Four electrons in a tilted quartic well, in one dimension

Four electrons (ħ = m = 1) move in the continuum on the whole line, in the potential v(x) = 0.25x⁴ − 0.5x² + 0.5x. They have the softened Coulomb repulsion w(r) = 1/√(r² + 1). E is the lowest singlet, and E′ the lowest triplet.

Bounds, including those on orbital energies and Onsager's cost, are rounded outwards (lower ones down, upper ones up). Tabulated gaps and the percentage recovered come from the printed numbers.

Cutting the line at ±4 with Neumann conditions can only lower E, and v ≥ 54.000 outside. With one, two, three or four electrons out there, their repulsion dropped and the rest bounded as below, the energy is at least 2.765 + 54.000 = 56.765, 0.677 + 2 × 54.000 = 108.677, −0.053 + 3 × 54.000 = 161.947 or 4 × 54.000 = 216.000. So a lower bound for |x| < 4 holds on the whole line, up to 56.765.

Inside the cuts, orbitals 1 to 4 have energies of at least −0.053, 0.917, 2.114, 3.582. Dropping w gives E ≥ −2 × 0.053 + 2 × 0.917 = 1.728.

Onsager: w is positive definite, so the four electrons with countercharges 1.1, 1, 0.8 and 1.1 at −1.5, −0.75, 0.25 and 1 have energy ≥ 0, self-terms included. In place of their repulsion, v gains 1.1w(|x + 1.5|) + w(|x + 0.75|) + 0.8w(|x − 0.25|) + 1.1w(|x − 1|), at a cost of ½(4 + 1.1² + 1² + 0.8² + 1.1²)w(0) + 1.98w(0.75) + 0.8w(1) + 1.98w(1.75) + 1.21w(2.5) ≤ 7.612. The new levels inside the cuts give E ≥ 2 × 2.809 + 2 × 3.598 − 7.612 = 5.202, recovering 91% of w's effect (about 3.81).

A preliminary trial state gives E ≤ 5.54. Bazley's inequality w ≥ P[P(w + c)⁻¹P]⁻¹P − c holds for any projection P and shift c > 0. If P keeps the orbital products with energy under the cutoff 5.54 + 6c, all others stay at or above 5.54, and a finite matrix gives the bound. Projected singly, the pairs in the orbitals (1,1,2,2), even or odd under exchange, would trade means for harmonic means:
pair | number | ⟨w⟩ | 1/⟨1/(w + 0.2)⟩ − 0.2
(1,1) even | 1 | 0.799 | 0.763
(1,2) odd | 3 | 0.651 − 0.101 ≈ 0.550 | 0.520
(1,2) even | 1 | 0.651 + 0.101 ≈ 0.752 | 0.700
(2,2) even | 1 | 0.691 | 0.618
First order is about 1.728 + 0.799 + 3 × 0.550 + 0.752 + 0.691 ≈ 5.620. The cutoff 6.74 keeps twelve singlets and gives 5.522. The best trial state's main configurations in the first eight orbitals have these uncertified weights.
orbitals | energy | in that matrix's lowest state | in the best trial state
(1,1,2,2) | −2 × 0.053 + 2 × 0.917 = 1.728 | 0.9567 | 0.9562
(1,2,2,3) | −0.053 + 2 × 0.917 + 2.114 = 3.895 | 0.0179 | 0.0175
(1,1,2,3) | −2 × 0.053 + 0.917 + 2.114 = 2.925 | 0.0157 | 0.0157
(1,1,2,4) | −2 × 0.053 + 0.917 + 3.582 = 4.393 | 0.0083 | 0.0086
(1,1,3,3) | −2 × 0.053 + 2 × 2.114 = 4.122 | 0.0009 | 0.0011
(1,2,2,4) | −0.053 + 2 × 0.917 + 3.582 = 5.363 | 0.0004 | 0.0004
all others | – | 0.0001 | 0.0005

Rayleigh–Ritz with walls at ±4 gives upper bounds, and gaps are relative to w's effect, 3.81.
c | cutoff | Neumann states | lower | upper | gap | time
0.2 | 6.74 | 12 | 5.522 | 5.535 | 0.34% | 40 ms
0.7 | 9.74 | 31 | 5.5319 | 5.5338 | 0.050% | 50 ms
1.5 | 14.54 | 90 | 5.53329 | 5.53349 | 0.0052% | 70 ms
3 | 23.54 | 330 | 5.533446 | 5.533464 | 0.00047% | 0.13 s
So 5.533446 ≤ E ≤ 5.533464. Even without w, the enclosures of the orbital energies would leave a gap of 5.6×10⁻⁶. The trial state has ⟨Σw⟩ ≈ 3.72 and largest natural occupations 1.999, 1.996, 0.004, 0.001.

The same method encloses the other states.
state | bound without w (inside the cuts) | main orbitals and weight | lower | upper | minus E
lowest triplet | 2.925 | (1,1,2,3), 97% | 6.6337690 | 6.6337758 | [1.1003050, 1.1003298]
lowest quintet | 6.560 | (1,2,3,4), 99% | 9.8725227 | 9.8725289 | [4.3390587, 4.3390829]
The ratio of the quintet's excitation energy to the triplet's lies in [3.94341, 3.94353].

Other repulsions give:
w | E | E′ − E
0.1/√(r² + 1) | [2.11860, 2.11862] | [1.18419, 1.18423]
0.25/√(r² + 1) | [2.69781, 2.69783] | [1.16704, 1.16708]
0.5/√(r² + 1) | [3.65397, 3.65399] | [1.14143, 1.14148]
1.5/√(r² + 1) | [7.37234, 7.37237] | [1.07034, 1.07041]